Ground-state bootstrap of a ring of double wells with one diagonal

On the whole of ℝ⁴, with ħ = 1, H = ½(p_x² + p_y² + p_z² + p_w²) + V and
  V = −0.5(x² + y² + z² + w²) + (x⁴ + y⁴ + z⁴ + w⁴) + 2(x²w² + x²y² + z²w²) + 0.5(x²z² + y²z²).
Bound the ground energy E₀ on both sides.

Bounds, including derived ones, are rounded outwards (lower ones down, upper ones up). Widths, growth factors and percentages come from the printed numbers, and keep two significant digits.

Expanded, V = x⁴ + 2x²y² + 0.5x²z² + 2x²w² + y⁴ + 0.5y²z² + z⁴ + 2z²w² + w⁴ − 0.5x² − 0.5y² − 0.5z² − 0.5w². The ground state is invariant under w → −w, z → −z, y → −y and x → −x. The partial derivatives of V are
  V_x = 4x³ + 4xy² + xz² + 4xw² − x
  V_y = 4x²y + 4y³ + yz² − y
  V_z = x²z + y²z + 4z³ + 4zw² − z
  V_w = 4x²w + 4z²w + 4w³ − w
Stationarity, ⟨[H, O]⟩ = 0, gives
  O = xp_x: ⟨p_x²⟩ = 4⟨x⁴⟩ + 4⟨x²y²⟩ + ⟨x²z²⟩ + 4⟨x²w²⟩ − ⟨x²⟩
  O = yp_y: ⟨p_y²⟩ = 4⟨x²y²⟩ + 4⟨y⁴⟩ + ⟨y²z²⟩ − ⟨y²⟩
  O = zp_z: ⟨p_z²⟩ = ⟨x²z²⟩ + ⟨y²z²⟩ + 4⟨z⁴⟩ + 4⟨z²w²⟩ − ⟨z²⟩
  O = wp_w: ⟨p_w²⟩ = 4⟨x²w²⟩ + 4⟨z²w²⟩ + 4⟨w⁴⟩ − ⟨w²⟩
So E₀ = ⟨ε⟩, with ε = 3x⁴ + 6x²y² + 1.5x²z² + 6x²w² + 3y⁴ + 1.5y²z² + 3z⁴ + 6z²w² + 3w⁴ − x² − y² − z² − w².

Every state has ⟨O†O⟩ ≥ 0, and the ground state also has ⟨O†[H, O]⟩ ≥ 0, as O cannot lower its energy. For O = ∂_x + W, with a polynomial W, these are ⟨P⟩ ≥ 0 and ⟨N⟩ ≥ 0, where
  P = xV_x + W² − W_x, N = ½V_xx − 2WV_x + 0.5|∇W|², and likewise in the other variables.

From below:
  O = ∂_x + 1.5x: P₁ = 4x⁴ + 4x²y² + x²z² + 4x²w² + 1.25x² − 1.5
  O = ∂_y + 1.4y: P₂ = 4x²y² + 4y⁴ + y²z² + 0.96y² − 1.4
  O = ∂_z + 1.5z: P₃ = x²z² + y²z² + 4z⁴ + 4z²w² + 1.25z² − 1.5
  O = ∂_w + 1.4w: P₄ = 4x²w² + 4z²w² + 4w⁴ + 0.96w² − 1.4
  ε − 0.5P₁ − 0.5P₂ − 0.5P₃ − 0.5P₄ = x⁴ + 2x²y² + 0.5x²z² + 2x²w² + y⁴ + 0.5y²z² + z⁴ + 2z²w² + w⁴ − 1.625x² − 1.48y² − 1.625z² − 1.48w² + 2.9
This equals 1.78 + 0.44x²y² + 1.4x²w² + 0.31z²w² + vᵀGv, where the positive pivots of G's Gaussian elimination show that it is a sum of squares:
  v = (w², z², y², x², 1), G = [1, 0.845, 0, 0.3, −0.74; 0.845, 1, 0.25, 0.25, −0.8125; 0, 0.25, 1, 0.78, −0.74; 0.3, 0.25, 0.78, 1, −0.8125; −0.74, −0.8125, −0.74, −0.8125, 1.12], pivots ≈ 1.0, 0.29, 0.78, 0.13, 0.023
Hence E₀ ≥ 1.78.

From above:
  O = ∂_x + 2.9x: N₅ = −23.2x⁴ − 23.2x²y² − 5.8x²z² − 23.2x²w² + 11.8x² + 2y² + 0.5z² + 2w² + 3.705
  O = ∂_y + 2.7y: N₆ = −21.6x²y² − 21.6y⁴ − 5.4y²z² + 2x² + 11.4y² + 0.5z² + 3.145
  O = ∂_z + 2.6z: N₇ = −5.2x²z² − 5.2y²z² − 20.8z⁴ − 20.8z²w² + 0.5x² + 0.5y² + 11.2z² + 2w² + 2.88
  O = ∂_w + 2.9w: N₈ = −23.2x²w² − 23.2z²w² − 23.2w⁴ + 2x² + 2z² + 11.8w² + 3.705
  −ε − 0.16N₅ − 0.18N₆ − 0.18N₇ − 0.17N₈ = 0.712x⁴ + 1.6x²y² + 0.364x²z² + 1.656x²w² + 0.888y⁴ + 0.408y²z² + 0.744z⁴ + 1.688z²w² + 0.944w⁴ − 1.678x² − 1.462y² − 1.526z² − 1.686w² − 2.30715
This equals −3.76 + 0.4x²y² + 0.9x²w² + 0.5z²w² + vᵀGv:
  v = (w², z², y², x², 1), G = [0.944, 0.594, 0, 0.378, −0.843; 0.594, 0.744, 0.204, 0.182, −0.763; 0, 0.204, 0.888, 0.6, −0.731; 0.378, 0.182, 0.6, 0.712, −0.839; −0.843, −0.763, −0.731, −0.839, 1.45285], pivots ≈ 0.94, 0.37, 0.78, 0.039, 0.031
Hence E₀ ≤ 3.76.

Give weight 1 to x, y, z and w and weight 2 to each momentum. Both conditions, for all O up to a total weight, and stationarity, for products of two such O, form a semidefinite program in the moments. Its least and greatest ⟨H⟩ bound E₀, and its duals are checked exactly. The width between the bounds is relative to the zero-point energy, E₀ − min V ≈ 2.75.

constraints | free moments | lower | upper | width | seconds
⟨V⟩ with position moments only | 14 | −0.1251 | none | — | 0.08
weight 2, without ⟨O†[H, O]⟩ ≥ 0 | 14 | 1.82 | none | — | 0.1
weight 2 (19 operators) | 14 | 1.82 | 3.69 | 0.68 | 0.2
weight 3 (55 operators) | 40 | 2.6178 | 2.73 | 0.041 | 0.6
weight 4 (140 operators) | 93 | 2.625343 | 2.6271 | 6.4×10⁻⁴ | 3
weight 5 (316 operators) | 205 | 2.62539620 | 2.6253989 | 9.8×10⁻⁷ | 22

Trial states give E₀ ≤ 2.644 (Hartree product) and E₀ ≤ 2.62539647 (15 oscillator states a variable). The bootstrap's upper bound passes the first at weight 4.

With constraints left out at weight 4, each bound's distance from the opposite end of the best interval, [2.62539620, 2.62539647], grows by the factor in brackets:

restriction | lower | upper
no product of two momenta | 2.62498 (×7.8) | 2.6272 (×1.1)
no O above weight 2 mixes three variables | 2.625329 (×1.3) | 2.6278 (×1.4)
⟨O†O⟩ only to weight 3 | 2.6187 (×130) | 2.657 (×19)
no O of weight 4 acts on x | 2.6231 (×43) | 2.671 (×27)
no O of weight 4 acts on y | 2.6230 (×45) | 2.666 (×24)

The same constraints bound other means. The further columns are uncertified.

mean of | certified at weight 4 | a loose optimum at weight 2, without ⟨O†[H, O]⟩ ≥ 0 | Hartree product state
x² | [0.25030, 0.25111] | 0.3318 | 0.25
y² | [0.2803, 0.2814] | 0.36 | 0.28
z² | [0.27144, 0.27231] | 0.33 | 0.27
w² | [0.25872, 0.25959] | 0.36 | 0.26
x²y² | [0.06435, 0.06497] | 0 within 10⁻⁴ | 0.069
z²w² | [0.06444, 0.06505] | 0 within 10⁻⁴ | 0.069
y²w² | [0.07293, 0.07382] | 0.26 | 0.071
x⁴ | [0.17513, 0.17600] | 0.2170 | 0.17
p_x² | [1.0167, 1.0180] | 0.75 | 1.02

The loose optimum has ⟨x⁴⟩/⟨x²⟩² = 1.97, while the true ratio is in [2.777, 2.810]. The covariance of x² and y² is in [−0.0064, −0.0051], so they are anticorrelated. A Gaussian with variances 0.24, 0.27, 0.26 and 0.25 gives E₀ ≤ 2.6823, above the best upper bound by 2.1% of the zero-point energy.